Three-index conditions on a few orbitals: mercaptophosphaethyne (HSCP), (8e, 7o)

The model geometry is planar Cs, with these bond lengths in Å: C–P 1.55; C–S 1.68; S–H 1.33. Angles: P–C–S 180°, H–S–C 100°. H is the Coulomb Hamiltonian of 8 electrons in the 7 natural orbitals of a ¹A′ CASSCF/def2-SVP solution, with 15 inner orbitals (12 a′, 3 a″) kept full. This finite model is defined by its integrals in double precision, and its lower bounds say nothing about the continuum.

Orbitals (Cs labels; main atomic weights):
1 (a′): on P; P 3s 48%, P 3p 38%
2 (a′): σ(S–H); S 3p 54%, H 1s 41%
3 (a″): π(C–P); P 3p 54%, C 2p 44%
4 (a′): in-plane π(C–P); C 2p 51%, P 3p 46%
5 (a′): in-plane π*(C–P); P 3p 54%, C 2p 44%
6 (a″): π*(C–P); C 2p 49%, P 3p 45%
7 (a′): σ*(S–H); H 1s 49%, S 3p 37%

The determinant Φ with occupations |2222000⟩ lies at −776.3915 hartree. E is H's lowest singlet eigenvalue, in millihartree (mEh) from there, and −E will be called the correlation energy. On which orbitals must T1 and T2′ be imposed to mend the DQG lower bound?

Energy bounds are rounded outwards (lower ones down, upper ones up). The gaps and percentages that follow come from the printed numbers.

⟨H⟩ is linear in the one- and two-electron density matrices (the moments), so its minimum under conditions that every state obeys is a lower bound, here certified in interval arithmetic. The minimizing moments are called the optimum. With annihilators a, occupations n = a†a and their total N, ⟨B†B⟩ ≥ 0 for any linear combination B of monomials aa (D), a†a† (Q) or a†a (G). For aaa (T1) or a†aa (T2), the three-electron terms cancel in ⟨B†B + BB†⟩ ≥ 0. T2′ is ⟨B†B + CC†⟩ ≥ 0, where C is of type a†aa and B adds single annihilators to it. The moments are spin-invariant, and obey the sum rules ⟨X(N − 8)⟩ = ⟨XS_z⟩ = 0 for X = 1 or a†a.

Full CI (260 ¹A′ functions) gives a state Ψ with the leading weights |2222000⟩ 0.908, |2211110⟩ 0.027, |2220200⟩ 0.024, |2202020⟩ 0.021, |2022002⟩ 0.0083, |2200220⟩ 0.0028 and occupations 1.989, 1.979, 1.922, 1.917, 0.090, 0.083, 0.021. Ψ proves E ≤ −87.773 and is numerically exact, so a lower bound's gap to that is its own slack. DQG gives E ≥ −92.07 in 0.09 s, a gap of 4.297 mEh, or 4.9% of the correlation energy.

Restricted to k orbitals, T1 and T2′ are matrices with one row for each operator, or k(2k² − k + 1) spin-adapted rows. The DQG optimum, with (uncertified) occupations 1.985, 1.979, 1.914, 1.908, 0.101, 0.092, 0.021, violates them by over 10⁻⁵ on 14 of the 21 pairs, 35 of the 35 triples and 35 of the 35 quadruples of orbitals. An eigenvalue is the least value of a condition's mean square over B with coefficients of norm 1. Each line below adds the conditions on one of the most violated sets to DQG, or on all sets of a size at once, as separate matrices.
orbitals | rows | lowest eigenvalue | E ≥ | DQG gap closed
{4,6} | 14 | −0.0048 | −92.03 | 0.9%
{3,7} | 14 | −0.00085 | −92.07 | 0%
{4,6,7} | 48 | −0.0069 | −92.02 | 1.2%
{3,4,6} | 48 | −0.0050 | −91.97 | 2.3%
{2,4,6} | 48 | −0.0049 | −92.01 | 1.4%
{3,4,5,6} | 116 | −0.0088 | −91.30 | 18%
{3,4,6,7} | 116 | −0.0075 | −91.93 | 3.3%
{2,4,6,7} | 116 | −0.0073 | −91.87 | 4.7%
{4,5,6,7} | 116 | −0.0072 | −91.91 | 3.7%
all pairs | 294 | – | −92.01 | 1.4%
all triples | 1680 | – | −91.56 | 12%
all quadruples | 4060 | – | −90.53 | 36%

Now grow the best of those quadruples, 3 [π(C–P)], 4 [in-plane π(C–P)], 5 [in-plane π*(C–P)] and 6 [π*(C–P)], by adding each time the orbital that exposes the lowest eigenvalue. The DQG optimum violates T1 on the set. Take B₁ = a₅↑a₃↓a₃↑ and B₂ = a₆↓a₄↑a₃↑ (braces are anticommutators).
rounded mean of | Ψ | DQG
{B₁†, B₁} = n₃↑n₃↓n₅↑ + (1−n₃↑)(1−n₃↓)(1−n₅↑) = 1 − n₃↑ − n₃↓ − n₅↑ + n₃↑n₃↓ + n₃↑n₅↑ + n₃↓n₅↑ | 0.0493 | 0.0535
{B₂†, B₂} = n₃↑n₄↑n₆↓ + (1−n₃↑)(1−n₄↑)(1−n₆↓) | 0.0091 | 0.0061
{B₁†, B₂} = [n₃↑ + (1−n₃↑)]a†₃↓a†₅↑a₆↓a₄↑ = a†₃↓a†₅↑a₆↓a₄↑ | 0.0174 | 0.0205
In the last column the cross term's size exceeds the Cauchy–Schwarz limit √(0.0535×0.0061) = 0.0181. For B = B₁ − 3B₂, ⟨B†B + BB†⟩ = 0.0535 + 9×0.0061 − 6×0.0205 = −0.0146, against 0.0268 in Ψ.
The DQG optimum violates T2′ on the set. Take B₁ = a†₃↓a₆↑a₄↑ and B₂ = a†₆↓a₆↑a₅↑.
rounded mean of | Ψ | DQG
{B₁†, B₁} = (1−n₃↓)n₄↑n₆↑ + n₃↓(1−n₄↑)(1−n₆↑) = n₃↓ − n₃↓n₄↑ − n₃↓n₆↑ + n₄↑n₆↑ | 0.0463 | 0.0524
{B₂†, B₂} = n₅↑n₆↑(1−n₆↓) + (1−n₅↑)(1−n₆↑)n₆↓ | 0.0068 | 0.0048
{B₁†, B₂} = [n₆↑ + (1−n₆↑)]a†₄↑a†₆↓a₅↑a₃↓ = a†₄↑a†₆↓a₅↑a₃↓ | 0.0174 | 0.0205
In the last column the cross term's size exceeds the Cauchy–Schwarz limit √(0.0524×0.0048) = 0.0159. For B = B₁ − 2B₂, ⟨B†B + BB†⟩ = 0.0524 + 4×0.0048 − 4×0.0205 = −0.0104, against 0.0039 in Ψ. With 116 rows on {3,4,5,6} (0.1 s), E ≥ −91.30: 18% of the DQG gap is closed.

Adding orbital 1, 2 or 7 would expose an eigenvalue of −0.0050, −0.0072 or −0.0057, so 2 [σ(S–H)] is next. The previous optimum violates T1 on the enlarged set. Take B₁ = a₄↑a₃↓a₂↑, B₂ = a₆↓a₅↑a₂↑, B₃ = a₆↑a₅↑a₄↓ and B₄ = a₆↓a₅↑a₄↑, with {B₁†, B₃} = 0.
rounded mean of | Ψ | optimum
{B₁†, B₁} = n₂↑n₃↓n₄↑ + (1−n₂↑)(1−n₃↓)(1−n₄↑) = 1 − n₂↑ − n₃↓ − n₄↑ + n₂↑n₃↓ + n₂↑n₄↑ + n₃↓n₄↑ | 0.9234 | 0.9234
{B₂†, B₂} = n₂↑n₅↑n₆↓ + (1−n₂↑)(1−n₅↑)(1−n₆↓) | 0.0223 | 0.0150
{B₃†, B₃} = n₄↓n₅↑n₆↑ + (1−n₄↓)(1−n₅↑)(1−n₆↑) | 0.0072 | 0.0091
{B₄†, B₄} = n₄↑n₅↑n₆↓ + (1−n₄↑)(1−n₅↑)(1−n₆↓) | 0.0033 | 0.0042
{B₁†, B₂} = [n₂↑ + (1−n₂↑)]a†₃↓a†₄↑a₆↓a₅↑ = a†₃↓a†₄↑a₆↓a₅↑ | −0.0958 | −0.1044
{B₁†, B₄} = [n₄↑ + (1−n₄↑)]a†₂↑a†₃↓a₆↓a₅↑ = a†₂↑a†₃↓a₆↓a₅↑ | −0.0047 | −0.0091
{B₂†, B₃} = [n₅↑ + (1−n₅↑)]a†₂↑a†₆↓a₆↑a₄↓ = a†₂↑a†₆↓a₆↑a₄↓ | −0.0002 | −0.0022
{B₂†, B₄} = [n₅↑n₆↓ − (1−n₅↑)(1−n₆↓)]a†₂↑a₄↑ = −(1 − n₅↑ − n₆↓)a†₂↑a₄↑ | 0.0022 | 0.0043
{B₃†, B₄} = [n₅↑ + (1−n₅↑)]a†₄↓a†₆↑a₆↓a₄↑ = a†₄↓a†₆↑a₆↓a₄↑ | 0.0043 | 0.0049
For B = B₁ + 7B₂ + 5B₃ − 8B₄, the last column gives ⟨B†B + BB†⟩ = 0.9234 + 49×0.0150 + 25×0.0091 + 64×0.0042 − 14×0.1044 + 16×0.0091 − 70×0.0022 − 112×0.0043 − 80×0.0049 = −0.1889, against 0.5369 in Ψ.
The previous optimum violates T2′ on the enlarged set. For B = a†₂↓a₆↓a₂↑, {B†, B} = n₂↑(1−n₂↓)n₆↓ + (1−n₂↑)n₂↓(1−n₆↓) = n₂↓ − n₂↑n₂↓ + n₂↑n₆↓ − n₂↓n₆↓ has the mean 0.0005 in Ψ, but −0.0005 in that optimum. With 230 rows on {2,3,4,5,6} (0.2 s), E ≥ −91.00: 25% of the DQG gap is closed.

Adding orbital 1 or 7 would expose an eigenvalue of −0.0073 or −0.0049, so 1 [on P] is next. The previous optimum violates T1 on the enlarged set. Take B₁ = a₄↑a₃↑a₁↓ and B₂ = a₆↑a₅↑a₁↓.
rounded mean of | Ψ | optimum
{B₁†, B₁} = n₁↓n₃↑n₄↑ + (1−n₁↓)(1−n₃↑)(1−n₄↑) = 1 − n₁↓ − n₃↑ − n₄↑ + n₁↓n₃↑ + n₁↓n₄↑ + n₃↑n₄↑ | 0.9204 | 0.9162
{B₂†, B₂} = n₁↓n₅↑n₆↑ + (1−n₁↓)(1−n₅↑)(1−n₆↑) | 0.0062 | 0.0031
{B₁†, B₂} = [n₁↓ + (1−n₁↓)]a†₃↑a†₄↑a₆↑a₅↑ = a†₃↑a†₄↑a₆↑a₅↑ | −0.0580 | −0.0673
In the last column the cross term's size exceeds the Cauchy–Schwarz limit √(0.9162×0.0031) = 0.0533. For B = B₁ + 10B₂, ⟨B†B + BB†⟩ = 0.9162 + 100×0.0031 − 20×0.0673 = −0.1198, against 0.3804 in Ψ.
The previous optimum violates T2′ on the enlarged set. Take B₁ = a†₆↓a₄↑a₁↑, B₂ = a†₁↓a₅↑a₃↑ and B₃ = a†₃↓a₅↑a₁↑, with {B₁†, B₂} = 0.
rounded mean of | Ψ | optimum
{B₁†, B₁} = n₁↑n₄↑(1−n₆↓) + (1−n₁↑)(1−n₄↑)n₆↓ = n₆↓ + n₁↑n₄↑ − n₁↑n₆↓ − n₄↑n₆↓ | 0.9266 | 0.9235
{B₂†, B₂} = (1−n₁↓)n₃↑n₅↑ + n₁↓(1−n₃↑)(1−n₅↑) | 0.0337 | 0.0384
{B₃†, B₃} = n₁↑(1−n₃↓)n₅↑ + (1−n₁↑)n₃↓(1−n₅↑) | 0.0147 | 0.0118
{B₁†, B₃} = [n₁↑ + (1−n₁↑)]a†₃↓a†₄↑a₆↓a₅↑ = a†₃↓a†₄↑a₆↓a₅↑ | −0.0958 | −0.1032
{B₂†, B₃} = −[n₅↑ + (1−n₅↑)]a†₃↑a†₃↓a₁↓a₁↑ = −a†₃↑a†₃↓a₁↓a₁↑ | −0.0086 | −0.0098
For B = B₁ + 2B₂ + 8B₃, the last column gives ⟨B†B + BB†⟩ = 0.9235 + 4×0.0384 + 64×0.0118 − 16×0.1032 − 32×0.0098 = −0.1325, against 0.1942 in Ψ. With 402 rows on {1,2,3,4,5,6} (0.5 s), E ≥ −89.529: 59% of the DQG gap is closed.

Orbital 7 [σ*(S–H)] comes last. With 644 rows on {1,2,3,4,5,6,7} (1.3 s), E ≥ −88.573: 81% of the DQG gap is closed, and 0.800 mEh (0.91% of the correlation energy) is left.

Leaving one orbital out loses part of the full gain, from DQG to T1 and T2′ on all orbitals:
orbital | occupation in Ψ | E ≥ | share of the full gain lost
1 [on P] | 1.989 | −89.83 | 36%
2 [σ(S–H)] | 1.979 | −89.633 | 30%
3 [π(C–P)] | 1.922 | −90.94 | 68%
4 [in-plane π(C–P)] | 1.917 | −91.28 | 77%
5 [in-plane π*(C–P)] | 0.090 | −91.31 | 78%
6 [π*(C–P)] | 0.083 | −90.95 | 68%
7 [σ*(S–H)] | 0.021 | −89.529 | 27%

So 6 of the 7 orbitals, with 62% of the rows, bring 73% of what all 7 gain.